Ground-state bootstrap of a soft mode with three components

On the whole of ℝ³, with ħ = 1, H = ½(p_x² + p_y² + p_z²) + V and
  V = −(x² + y² + z²) + (x² + y² + z²)² + 0.5(x² + y² + z²)³.
Bound the ground energy E₀ on both sides.

Bounds, including derived ones, are rounded outwards (lower ones down, upper ones up). Widths and growth factors come from the printed numbers, and keep two significant digits.

Expanded, V = 0.5x⁶ + 1.5x⁴y² + 1.5x⁴z² + 1.5x²y⁴ + 3x²y²z² + 1.5x²z⁴ + 0.5y⁶ + 1.5y⁴z² + 1.5y²z⁴ + 0.5z⁶ + x⁴ + 2x²y² + 2x²z² + y⁴ + 2y²z² + z⁴ − x² − y² − z². The ground state is invariant under z → −z, y → −y, x → −x, (y, z) → (z, y) and (x, y) → (y, x). The partial derivatives of V are
  V_x = 3x⁵ + 6x³y² + 6x³z² + 3xy⁴ + 6xy²z² + 3xz⁴ + 4x³ + 4xy² + 4xz² − 2x
  V_y = 3x⁴y + 6x²y³ + 6x²yz² + 3y⁵ + 6y³z² + 3yz⁴ + 4x²y + 4y³ + 4yz² − 2y
  V_z = 3x⁴z + 6x²y²z + 6x²z³ + 3y⁴z + 6y²z³ + 3z⁵ + 4x²z + 4y²z + 4z³ − 2z
Stationarity, ⟨[H, O]⟩ = 0, gives
  O = xp_x: ⟨p_x²⟩ = 3⟨x⁶⟩ + 6⟨x⁴y²⟩ + 6⟨x⁴z²⟩ + 3⟨x²y⁴⟩ + 6⟨x²y²z²⟩ + 3⟨x²z⁴⟩ + 4⟨x⁴⟩ + 4⟨x²y²⟩ + 4⟨x²z²⟩ − 2⟨x²⟩
So E₀ = ⟨ε⟩, with ε = 2x⁶ + 6x⁴y² + 6x⁴z² + 6x²y⁴ + 12x²y²z² + 6x²z⁴ + 2y⁶ + 6y⁴z² + 6y²z⁴ + 2z⁶ + 3x⁴ + 6x²y² + 6x²z² + 3y⁴ + 6y²z² + 3z⁴ − 2x² − 2y² − 2z².

Every state has ⟨O†O⟩ ≥ 0, and the ground state also has ⟨O†[H, O]⟩ ≥ 0, as O cannot lower its energy. For O = ∂_x + W, with a polynomial W, these are ⟨P⟩ ≥ 0 and ⟨N⟩ ≥ 0, where
  P = xV_x + W² − W_x, N = ½V_xx − 2WV_x + 0.5|∇W|², and likewise in the other variables.

From below:
  O = ∂_x + 1.44x + 0.871x³ + 0.871xy² + 0.871xz²: P₁ = 3.758641x⁶ + 7.517282x⁴y² + 7.517282x⁴z² + 3.758641x²y⁴ + 7.517282x²y²z² + 3.758641x²z⁴ + 6.50848x⁴ + 6.50848x²y² + 6.50848x²z² − 2.5394x² − 0.871y² − 0.871z² − 1.44
  O = ∂_y + 1.44y + 0.871x²y + 0.871y³ + 0.871yz²: P₂ = 3.758641x⁴y² + 7.517282x²y⁴ + 7.517282x²y²z² + 3.758641y⁶ + 7.517282y⁴z² + 3.758641y²z⁴ + 6.50848x²y² + 6.50848y⁴ + 6.50848y²z² − 0.871x² − 2.5394y² − 0.871z² − 1.44
  O = ∂_z + 1.44z + 0.871x²z + 0.871y²z + 0.871z³: P₃ = 3.758641x⁴z² + 7.517282x²y²z² + 7.517282x²z⁴ + 3.758641y⁴z² + 7.517282y²z⁴ + 3.758641z⁶ + 6.50848x²z² + 6.50848y²z² + 6.50848z⁴ − 0.871x² − 0.871y² − 2.5394z² − 1.44
  ε − 0.5P₁ − 0.5P₂ − 0.5P₃ = 0.1206795x⁶ + 0.3620385x⁴y² + 0.3620385x⁴z² + 0.3620385x²y⁴ + 0.724077x²y²z² + 0.3620385x²z⁴ + 0.1206795y⁶ + 0.3620385y⁴z² + 0.3620385y²z⁴ + 0.1206795z⁶ − 0.25424x⁴ − 0.50848x²y² − 0.50848x²z² − 0.25424y⁴ − 0.50848y²z² − 0.25424z⁴ + 0.1407x² + 0.1407y² + 0.1407z² + 2.16
This equals 2.16 + Σ vᵀGv, where the positive pivots of G's Gaussian elimination show that it is a sum of squares:
  v = (xz², xy², x³, x), G = [0.1420385, 0.1220385, 0.11101925, −0.12424; 0.1220385, 0.1420385, 0.11101925, −0.12424; 0.11101925, 0.11101925, 0.1206795, −0.12712; −0.12424, −0.12424, −0.12712, 0.1407], pivots ≈ 0.14, 0.037, 0.027, 0.0050
  v = (yz², y³, x²y, y), G = [0.1420385, 0.11101925, 0.12, −0.12424; 0.11101925, 0.1206795, 0.11, −0.12712; 0.12, 0.11, 0.14, −0.13; −0.12424, −0.12712, −0.13, 0.1407], pivots ≈ 0.14, 0.034, 0.031, 0.0018
  v = (z³, y²z, x²z, z), G = [0.1206795, 0.11, 0.11, −0.12712; 0.11, 0.14, 0.12, −0.13; 0.11, 0.12, 0.14, −0.13; −0.12712, −0.13, −0.13, 0.1407], pivots ≈ 0.12, 0.040, 0.030, 8.2×10⁻⁵
Hence E₀ ≥ 2.16.

From above:
  O = ∂_x + 3.4x: N₄ = −20.4x⁶ − 40.8x⁴y² − 40.8x⁴z² − 20.4x²y⁴ − 40.8x²y²z² − 20.4x²z⁴ − 19.7x⁴ − 18.2x²y² − 18.2x²z² + 1.5y⁴ + 3y²z² + 1.5z⁴ + 19.6x² + 2y² + 2z² + 4.78
  O = ∂_y + 3.4y: N₅ = −20.4x⁴y² − 40.8x²y⁴ − 40.8x²y²z² − 20.4y⁶ − 40.8y⁴z² − 20.4y²z⁴ + 1.5x⁴ − 18.2x²y² + 3x²z² − 19.7y⁴ − 18.2y²z² + 1.5z⁴ + 2x² + 19.6y² + 2z² + 4.78
  O = ∂_z + 3.4z: N₆ = −20.4x⁴z² − 40.8x²y²z² − 40.8x²z⁴ − 20.4y⁴z² − 40.8y²z⁴ − 20.4z⁶ + 1.5x⁴ + 3x²y² − 18.2x²z² + 1.5y⁴ − 18.2y²z² − 19.7z⁴ + 2x² + 2y² + 19.6z² + 4.78
  −ε − 0.14N₄ − 0.14N₅ − 0.14N₆ = 0.856x⁶ + 2.568x⁴y² + 2.568x⁴z² + 2.568x²y⁴ + 5.136x²y²z² + 2.568x²z⁴ + 0.856y⁶ + 2.568y⁴z² + 2.568y²z⁴ + 0.856z⁶ − 0.662x⁴ − 1.324x²y² − 1.324x²z² − 0.662y⁴ − 1.324y²z² − 0.662z⁴ − 1.304x² − 1.304y² − 1.304z² − 2.0076
This equals −3.16 + Σ vᵀGv:
  v = (z², y², x², 1), G = [1.078, 1.072, 1.072, −1.099; 1.072, 1.078, 1.072, −1.099; 1.072, 1.072, 1.078, −1.099; −1.099, −1.099, −1.099, 1.1524], pivots ≈ 1.1, 0.012, 0.0090, 0.028
  v = (xz², xy², x³, x), G = [0.898, 0.856, 0.8355, −0.867; 0.856, 0.898, 0.8355, −0.867; 0.8355, 0.8355, 0.856, −0.87; −0.867, −0.867, −0.87, 0.894], pivots ≈ 0.90, 0.082, 0.060, 0.0046
  v = (yz², y³, x²y, y), G = [0.898, 0.8355, 0.856, −0.867; 0.8355, 0.856, 0.835, −0.87; 0.856, 0.835, 0.897, −0.867; −0.867, −0.87, −0.867, 0.894], pivots ≈ 0.90, 0.079, 0.062, 0.0045
  v = (z³, y²z, x²z, z), G = [0.856, 0.835, 0.835, −0.87; 0.835, 0.897, 0.856, −0.867; 0.835, 0.856, 0.897, −0.867; −0.87, −0.867, −0.867, 0.894], pivots ≈ 0.86, 0.082, 0.062, 0.0043
Hence E₀ ≤ 3.16.

Give weight 1 to x, y and z and weight 3 to each momentum. Both conditions, for all O up to a total weight, and stationarity, for products of two such O, form a semidefinite program in the moments. Its least and greatest ⟨H⟩ bound E₀, and its duals are checked exactly. The width between the bounds is relative to the zero-point energy, E₀ − min V ≈ 2.39.

constraints | free moments | lower | upper | width | seconds
⟨V⟩ with position moments only | 6 | −0.2083 | none | — | 0.03
weight 3, without ⟨O†[H, O]⟩ ≥ 0 | 6 | 2.164 | none | — | 0.06
weight 3 (23 operators) | 8 | 2.164 | 2.75 | 0.25 | 0.07
weight 4 (47 operators) | 16 | 2.172 | 2.1892 | 0.0072 | 0.2
weight 5 (86 operators) | 26 | 2.18584 | 2.186594 | 3.2×10⁻⁴ | 0.5
weight 6 (150 operators) | 40 | 2.186481 | 2.1865026 | 9.0×10⁻⁶ | 0.8
weight 7 (249 operators) | 61 | 2.18650052 | 2.18650054 | 8.4×10⁻⁹ | 2

Trial states give E₀ ≤ 2.227 (Hartree product) and E₀ ≤ 2.18650071 (24 oscillator states a variable). The bootstrap's upper bound passes the first at weight 4.

With constraints left out at weight 5, each bound's distance from the opposite end of the best interval, [2.18650052, 2.18650054], grows by the factor in brackets:

restriction | lower | upper
momenta appear in no product | 2.1846 (×2.9) | 2.74 (×5900)
no O above weight 3 mixes variables | 2.1769 (×15) | 2.59 (×4300)
⟨O†O⟩ only without momenta | 1.23 (×1400) | 2.34 (×1600)
⟨O†[H, O]⟩ ≥ 0 only to weight 4, stationarity kept | 2.18584 (×1.0) | 2.1892 (×29)
⟨O†O⟩ only to weight 4 | 2.175 (×17) | 2.18666 (×1.7)

The same constraints bound other means. The further columns are uncertified.

mean of | certified at weight 5 | a loose optimum at weight 3, without ⟨O†[H, O]⟩ ≥ 0 | Hartree product state
x² | [0.21630, 0.21638] | 0.21 | 0.21
x²y² | [0.04215, 0.04228] | 0.045 | 0.044
x⁴ | [0.12648, 0.12683] | 0.13 | 0.12
p_x² | [1.20358, 1.20421] | 1.18 | 1.22

The covariance of x² and y² is in [−0.00468, −0.00450], so they are anticorrelated. O = x − 0.1x³ − 0.1xy² − 0.1xz² has zero mean, ⟨O[H, O]⟩ ≤ 0.4035 and ⟨O²⟩ ≥ 0.1767, so E₁ − E₀ ≤ 2.284 (diagonalization gives 2.281). The variance of x is at least 0.216, so the dipole sum rule makes its polarizability at least 4 × 0.216² ≥ 0.186.